A donor in a parabolic wire and a transverse magnetic field

The confinement has ω_x = 0.25 and ω_z = 0.25, and B = 1 lies along z. In effective atomic units and without spin, H = ½(p + A)² + 0.03125x² + 0.03125z² − 1/r, with A = (0, x, 0). Enclose E, the second level with even parity under (x, y) → (−x, −y) and odd parity under z → −z, in the 3D continuum.

Bounds, including intermediate ones, are rounded outwards (lower ones down, upper ones up), and each ε up to which W ≥ 0 is proved is rounded down. Gaps and percentages come from the printed numbers.

Expanded, H = H₀ − 1/r with H₀ = ½p² + 0.53125x² + 0.03125z² + x p_y. Its normal modes have Ω⁴ − 1.0625Ω² = 0, or Ω = 0 and 1.0308; Ω = 0.25 along z, with one quantum of 0.25 for the odd parity. So its spectrum in the sector starts at E₀ ≈ 0.8904.

Giving 0.027p² to the attraction puts its level n = 3 at −(1/18)/0.054. Then H₀ − 0.027p² has Ω⁴ − 1.00513Ω² = 0, or Ω = 0 and 1.0026; Ω = 0.24316 along z, with one quantum of 0.24316 for the odd parity, so it's at least 0.8660. Together, E ≥ −0.1629.

To prove E ≥ ε, show that H − ε has at most one negative eigenvalue. For a share t of the kinetic energy, write H − ε = [t(p² + λ²)/2 − 1/r] + W. The bracket is diagonal in the Sturmians, which are Coulomb functions with the common exponent λ and ⟨1/r⟩ = 1. Its entries are tλn − 1, with n = radial nodes + ℓ + 1, so only the first few are negative. If W ≥ 0, then W ≥ WP(PWP)⁻¹PW for any projector P (Aronszajn), and with P on a few Sturmians that leaves a finite matrix. For one function φ, with w = ⟨s, Wφ⟩ on each Sturmian s, the determinant changes sign, so that one negative eigenvalue is lifted, if ⟨φ, Wφ⟩ + Σw²/(tλn − 1) < 0. Sturmians left out of a table have w = 0.

Take t = 0.054, λ = 5 and ε = 0.19. Then H₀ − 0.027p² has Ω⁴ − 1.00513Ω² = 0, or Ω = 0 and 1.00256; Ω = 0.243156 along z, with one quantum of 0.243156 for the odd parity, so it's at least 0.86601. That is at least ε + tλ²/2 = 0.865, so W ≥ 0. For the single Sturmian φ with nℓ, m = 3p, 0,
  Wφ = [14.19/r − 12.69 + 0.53125x² + 0.03125z² + x p_y]φ.
The table has each operator's element between s and φ at λ = 1. By scaling, w is their sum with the weights −12.69/5 = −2.538, 0.53125/5³ = 0.00425, 0.03125/5³ = 0.00025 and 1/5 = 0.2, plus 14.19 for s = φ.
s (nℓ, m) | overlap | x² | z² | x p_y | w | tλn − 1 | w²/(tλn − 1)
2p, 0 | −1 | −9/2 | −27/2 | 0 | 2.516 | −0.46 | −13.76
3p, 0 | 3 | 12 | 36 | 0 | 6.636 | −0.19 | −231.8
4p, 0 | −√10/2 | −9√10/2 | −27√10/2 | 0 | 3.942 | 0.08 | 194.2
4f, 2 | 0 | −5√3 | 0 | −√3/2 | −0.2100 | 0.08 | 0.5513
4f, 0 | 0 | 3√10 | −6√10 | 0 | 0.03558 | 0.08 | 0.016
4f, −2 | 0 | −5√3 | 0 | √3/2 | 0.1364 | 0.08 | 0.2326
5p, 0 | 0 | 18√5/5 | 54√5/5 | 0 | 0.04025 | 0.35 | 0.0046
5f, 2 | 0 | 7√6/2 | 0 | √6/2 | 0.2814 | 0.35 | 0.2262
5f, 0 | 0 | −21√5/5 | 42√5/5 | 0 | −0.03522 | 0.35 | 0.0035
5f, −2 | 0 | 7√6/2 | 0 | −√6/2 | −0.2085 | 0.35 | 0.1242
6p, 0 | 0 | −3√35/10 | −9√35/10 | 0 | −0.008874 | 0.62 | 1.3e-4
6f, 2 | 0 | −3√3/2 | 0 | 0 | −0.01104 | 0.62 | 2.0e-4
6f, 0 | 0 | 9√10/10 | −9√10/5 | 0 | 0.01067 | 0.62 | 1.8e-4
6f, −2 | 0 | −3√3/2 | 0 | 0 | −0.01104 | 0.62 | 2.0e-4
The last column and ⟨φ, Wφ⟩ = 6.636 add up to −44 < 0. That lifts one of the two negative eigenvalues, so E ≥ 0.19.

Now P takes all Sturmians with n ≤ N. The upper bound is Rayleigh–Ritz's in the same shells, with its own λ, and both are checked in interval arithmetic.
N | functions | λ | t | lower | upper | gap/binding | seconds, given λ
3 | 2 | 5 | 0.051 | 0.22 | 2.1 | 6.7 | 0.01
4 | 6 | 4 | 0.053 | 0.44 | 1.06 | 2.2 | 0.01
6 | 19 | 4 | 0.042 | 0.535 | 0.77 | 0.83 | 0.02
8 | 44 | 4 | 0.037 | 0.575 | 0.659 | 0.30 | 0.02
11 | 110 | 4 | 0.035 | 0.593 | 0.620 | 0.096 | 0.04
15 | 280 | 4 | 0.034 | 0.6025 | 0.6096 | 0.025 | 0.2
18 | 489 | 3 | 0.054 | 0.6066 | 0.6087 | 0.0075 | 0.8
With E₀ ≈ 0.89039, the binding energy obeys 0.2816 ≤ E₀ − E ≤ 0.2838, and relative gaps use its lower end. The earlier lower bounds fall short of the best upper one by 274% (shared kinetic energy) and 149% (one-function projection).

Keeping only the lowest angular momenta, at N = 15 and the same λ, with t searched afresh:
max ℓ | its weight in ψ at N = 18 (uncertified) | lower | upper
1 | 0.1645 | none found | 1.751
3 | 0.6268 | 0.527 | 0.84
5 | 0.1706 | 0.583 | 0.674
7 | 0.0313 | 0.594 | 0.628
9 | 0.0055 | 0.5987 | 0.6146

At N = 15 and λ = 4, a small t leaves more Sturmians with tλn < 1, and a large t makes W ≥ 0 fail sooner:
t | 1/(tλ) | W ≥ 0 is proved up to ε = | lower
0.003 | 83.3 | 0.8650 | none found
0.009 | 27.8 | 0.8143 | none found
0.02 | 12.5 | 0.7214 | 0.49
0.034 | 7.35 | 0.6031 | 0.6025
0.044 | 5.68 | 0.5185 | 0.5185

The best Ritz function's moments (uncertified) are ⟨1/r⟩ ≈ 0.331, ⟨x²⟩ ≈ 1.56, ⟨y²⟩ ≈ 4.84, ⟨z²⟩ ≈ 5.01 and ⟨L_z⟩ ≈ −0.835.

Other levels, bounded the same way:
sector | level | lower | upper | level − E ≥ | ≤
even m, even in z | 1 | −0.29391 | −0.29385 | −0.90261 | −0.90045
odd m, even in z | 1 | 0.13259 | 0.13336 | −0.47611 | −0.47324
odd m, odd in z | 1 | 0.5397 | 0.5416 | −0.0690 | −0.0650
even m, odd in z | 1 | 0.42637 | 0.42657 | −0.18233 | −0.18003

Varying B:
B | E₀ | binding at least | at most
0.35 | 0.5901 | 0.1691 | 0.1709
0.7 | 0.7467 | 0.2387 | 0.2408
1 | 0.8904 | 0.2816 | 0.2838
1.4 | 1.086 | 0.3205 | 0.3288